Stark shift of OI₂ at 50 kV/cm

Treat OI₂ as a rigid rotor with principal axes a, b and c, ignoring nuclear spin. Its calculated dipole (B3LYP/def2-TZVPPD) is 1.09 D along the b axis. With no angular momentum about the field, a state is a function of the field's direction n = (x, y, z) in the frame (a, b, c). In GHz, with its rounded rotational constants, a coupling of 0.5034 per D·kV/cm and L = −i n×∇ on the unit sphere,

H = 32.55 L_x² + 0.6644 L_y² + 0.6511 L_z² − 27.4y.

Bound its lowest eigenvalue E, and how well 50 kV/cm orients the dipole. All claims are about this model, not about experiment.

Bounds, including derived ones and any figure marked "at least", are rounded outwards (lower ones down, upper ones up). Gaps and percentages come from the printed bounds.

The field term alone gives E ≥ −27.4. To use the kinetic energy, take Barta's bound E ≥ min Hψ/ψ with ψ = exp(k·n). The linear part of this local energy is (33.2011k_y − 27.4)y, when k_x = k_z = 0, and the rest is −32.55(n×k)_x² − 0.6644(n×k)_y² − 0.6511(n×k)_z². Cancelling the linear part, with k ≈ (0, 0.825, 0), proves E ≥ −22.2. The better choice k = (0, 0.5, 0) has

Hψ/ψ ≈ −10.799y − 0.163x² − 8.138z².

Add 8.14(x² + y² + z² − 1), which is zero, and complete the squares:

7.977x² + 8.14(y − 0.6634)² + 0.0025z² − 11.722.

Done in exact fractions, this gives E ≥ −11.73.

From above, k = (0, 0.7, 0) has |⟨n⟩| = coth 2|k| − 1/(2|k|) = 0.41521, with |k| = 0.70000, and energy (0.41521/0.70000)(16.60055·0.7² − 27.4·0.7). Hence E ≤ −6.55.

For a convergent ladder, keep the spherical harmonics up to J, and within the rest replace the field term by its minimum, −27.4. That lowers H and leaves only shell J + 1 coupled; higher shells lie above 0.6511(J + 2)(J + 3) − 27.4. At J = 0 the coupled levels solve E = −27.4²/[3(5.80 − E)], the rest of shell 1 lies at −26.08 and 5.81, and the bound is the least of all these.

J | lower | Ritz (upper) | gap/|E| | time
0 | −27 | 0 | 361% | 6 ms
1 | −25 | −6 | 254% | 7 ms
2 | −21 | −7 | 187% | 8 ms
3 | −15.8 | −7.4 | 112% | 9 ms
4 | −9.4 | −7.4 | 27% | 8 ms
5 | −7.47255 | −7.47163 | 0.012% | 9 ms
6 | −7.471842 | −7.471827 | 0.00020% | 10 ms
7 | −7.4718368 | −7.4718362 | 8.0×10⁻⁶% | 10 ms

So the exponentials miss E by 57% from below and 12% from above, and the ladder passes them at J = 4 and J = 2. Second-order perturbation theory, −(27.4²/33.2011)/3 = −7.5375, is too low by at least 0.065. Harmonic libration about the field, with quanta 5.973 and 42.23, gives half their sum less 27.4, or −3.299, too high by at least 4.1.

E is concave in the field, and its slope against the relative field is −27.4⟨cos⟩, for the angle between dipole and field. At 49.5 and 50.5 kV/cm it is at least −7.33451 and −7.61002, against at most −7.47183 midway. So (−7.33451 + 7.47183)/0.01 ≤ 27.4⟨cos⟩ ≤ (−7.47183 + 7.61002)/0.01, and for OI₂ ⟨cos⟩ lies in [0.5011, 0.5044]. The next eigenvalue of this H, 1.3155 above E without a field, lies in [−3.522578, −3.522572] by the last row's matrices, which is 3.94925 to 3.94927 above it.

Gaps and ratios use the printed bounds unless stated. Intermediate decimals and uncertified values are each rounded from full precision, but the libration estimate uses the printed ones. The comparisons with E use the table's best bounds, which are tighter than the worked exponentials'.